Moment hierarchy for the spin-1/2 Heisenberg model on the hyperhoneycomb lattice, J = (1, 1)

Spins 1/2 sit on the infinite hyperhoneycomb lattice (the three-coordinated net (10,3)-b). Its 3D cell has four sites (A1 to A4), and A2(0,1,0) is A2 shifted by (0,1,0) cells. Each cell's six bonds form two symmetry classes:
class 1, J₁ = 1: A1–A4, A2–A3 (making dimers)
class 2, J₂ = 1: A1–A2, A1–A2(0,1,0), A3–A4(0,0,−1), A3–A4(1,0,−1) (making chains)
H = Σ J Sᵢ·Sⱼ counts each bond once, with ħ = 1. Bound the ground-state energy per site, e.

Bounds and proved ranges are rounded outwards (lower ends down, upper ends up), and a tiny safety margin can shift even round values. Gaps and percentages come from the printed numbers.

Let c₁, c₂ be the means of ⟨S·S⟩ over each class. Then e = 0.5 c₁ + c₂. Squares give a first bound. Their four-spin terms cancel by S×S = iS, and an unbonded pair is given its extreme S·S.
Let S be A1's spin, and L₁ the spin of A4 and L₂ the sum over A2, A2(0,1,0). For U = −2.5 S − 0.5 L₁ − 0.5 L₂ + iS×(L₁ + L₂) and V = 1.3 + S·(L₁ + L₂),
  0 ≤ U†·U + V² = 6.3775 + 8.1 S·L₁ + 8.1 S·L₂ + L₁² + 2L₁·L₂ + L₂².
On average S·L₁ = c₁, S·L₂ = 2c₂, L₁² = 0.75, L₁·L₂ ≤ 0.5 and L₂² ≤ 2, so 8.1 c₁ + 16.2 c₂ ≥ −10.1275.
Multiplying by 5/81 gives e ≥ −0.6252.

Any state bounds e from above. These repeat a unit along the given cell vectors, perhaps with commuting or disjoint gates on top, so that interval arithmetic can evaluate them on the infinite lattice.
optimized unit | repeated by | e ≤
four unentangled spins | (1,0,0) (0,1,0) (0,0,1) | −0.375 + 10⁻⁶
four spins with 6 commuting gates exp(−iθSᶻSᶻ), one a bond, in local axes | (1,0,0) (0,1,0) (0,0,1) | −0.5191
one 12-site cluster | (1,2,0) (1,1,−1) (1,−1,0) | −0.4896
one 12-site cluster joined by three 4-site gates | (1,2,−1) (1,0,0) (0,1,1) | −0.5348

The matrix ⟨P†Q⟩ over any list of operators is positive semidefinite in every state. A ground state averaged over symmetries keeps its energy, so entries can be equated under translations and 16 point operations, and many vanish or coincide by spin symmetries and time reversal. Optimizing over the remaining entries, or moments, is a semidefinite program, whose dual certificate is verified in interval arithmetic. The list is centred on A1, with 1 included, and reach is the sum of an operator's sites' distances from the centre, in bonds. For example, with A1, A4, A2 as sites 0 to 2, the matrix's real part, summed over components, includes
P \ Q | S₀ | S₁ | S₂ | iS₀×S₁ | iS₀×S₂
S₀ | 3/4 | c₁ | c₂ | −c₁ | −c₂
S₁ | c₁ | 3/4 | ⟨S₁·S₂⟩ | c₁ | 0
S₂ | c₂ | ⟨S₁·S₂⟩ | 3/4 | 0 | c₂
iS₀×S₁ | −c₁ | c₁ | 0 | 3/8 − (1/2)c₁ | (1/2)⟨S₁·S₂⟩
iS₀×S₂ | −c₂ | 0 | c₂ | (1/2)⟨S₁·S₂⟩ | 3/8 − (1/2)c₂

rung | operators added (how many) | moments | e ≥ | relative gap to −0.5348 | uncertified c₁, c₂ | seconds
1 | Sᵢ to reach 1 (4) | 4 | −1.1251 | 110% | −0.75, −0.75 | <0.1
2 | Sᵢ to reach 6 (140) | 205 | −1.1251 | 110% | −0.75, −0.75 | 0.2
3 | Sᵢ·Sⱼ on bonds to reach 7 (45) | 290 | −0.7865 | 47% | −0.52, −0.52 | 0.4
4 | Sᵢ×Sⱼ on bonds to reach 7 (45) | 460 | −0.5820 | 8.8% | −0.39, −0.39 | 0.8
5 | rank-2 SᵢSⱼ on bonds to reach 7 (45) | 460 | −0.5820 | 8.8% | −0.39, −0.39 | 0.9
6 | products of spins two steps apart to reach 4 (72) | 930 | −0.5766 | 7.8% | −0.38, −0.38 | 3
7 | three-spin products to reach 3 (36) | 1394 | −0.5649 | 5.6% | −0.38, −0.38 | 4
8 | Sᵢ·Sⱼ on bonds to reach 13 (261); Sᵢ×Sⱼ on bonds to reach 11 (159); rank-2 SᵢSⱼ on bonds to reach 13 (261); products of spins two steps apart to reach 8 (372); three-spin products to reach 8 (120) | 6876 | −0.5601 | 4.7% | −0.37, −0.37 | 180
Rank 2 is the symmetric traceless part of the tensor product, and pairs two steps apart get all three products. Three-spin products live on connected triples, as Sᵢ(Sⱼ·Sₖ) and Sᵢ·(Sⱼ×Sₖ). The levels of a two-arm star require 2c₂ ≥ −1, but rungs 1, 2 and 3 have −1.50, −1.50 and −1.04. Rung 4 has −0.78.

Starting from rung 7's −0.5649, each group of operators is either dropped or extended by one shell, and the extensions' gains were used to choose rung 8:
operators | e ≥ if dropped | next reach (how many) | moments | e ≥ if extended
Sᵢ | −0.5715 | 7 (217) | 1741 | −0.5648
Sᵢ·Sⱼ on bonds | −0.5650 | 9 (93) | 1558 | −0.5648
Sᵢ×Sⱼ on bonds | −0.5729 | 9 (93) | 1718 | −0.5641
rank-2 SᵢSⱼ on bonds | −0.5649 | 9 (93) | 1882 | −0.5649
products of spins two steps apart | −0.5688 | 6 (162) | 1946 | −0.5632
three-spin products | −0.5766 | 5 (48) | 1539 | −0.5639
Dropping three-spin products costs most, 0.0117 or 39% of that rung's gap. Of the extensions that were run, that of products of spins two steps apart gains most, 0.0017 or 5.6% of that rung's gap. Adding Sᵢ·Sⱼ on bonds gained 0.3386 at first, but only 0.0001 of that is lost by dropping them now.

Rung 8 raises the −0.6252 worked out above to −0.5601, with a separate certificate that isn't printed. So −0.5601 ≤ e ≤ −0.5348, which is 0.1598 to 0.1851 below the unentangled state's −0.375. Quantum Monte Carlo on 1024 sites at temperature 1/40 gives an uncertified −0.5404 ± 0.0001, 78% of the way from the lower bound to the upper. Minimizing and maximizing a mean under rung 7 and e ≤ −0.5348 bounds it too.
symmetry-averaged mean | rung 8, uncertified | best trial state | proved range
c₁ | −0.373 | −0.362 | −0.557 to −0.183
c₂ | −0.373 | −0.354 | −0.444 to −0.256
S·S on A1–A3 (2 steps) | 0.179 | not run | 0.079 to 0.229
S·S on A1–A1(0,1,0) (2 steps) | 0.179 | not run | 0.051 to 0.236
S·S on A1–A4(1,0,0) (3 steps) | −0.155 | not run | −0.276 to 0.031
S·S on A1–A4(0,0,−1) (3 steps) | −0.155 | not run | −0.262 to 0.034
S·S on A1–A1(1,0,0) (4 steps) | 0.151 | not run | not run

At other values of the spin S, rung 7 and a state with commuting gates, its repeating unit and angles chosen afresh for each row, give these bounds, beside the rung's uncertified means, all divided by S²:
S | e/S² ≥ | e/S² ≤ | relative gap | c₁ | c₂ | S·S on A1–A3
1 | −1.8564 | −1.7696 | 4.9% | −1.24 | −1.24 | 0.82
3/2 | −1.7285 | −1.6755 | 3.2% | −1.15 | −1.15 | 0.88
2 | −1.6678 | −1.6300 | 2.3% | −1.11 | −1.11 | 0.91
5/2 | −1.6324 | −1.6032 | 1.8% | −1.09 | −1.09 | 0.93
3 | −1.6094 | −1.5856 | 1.5% | −1.07 | −1.07 | 0.94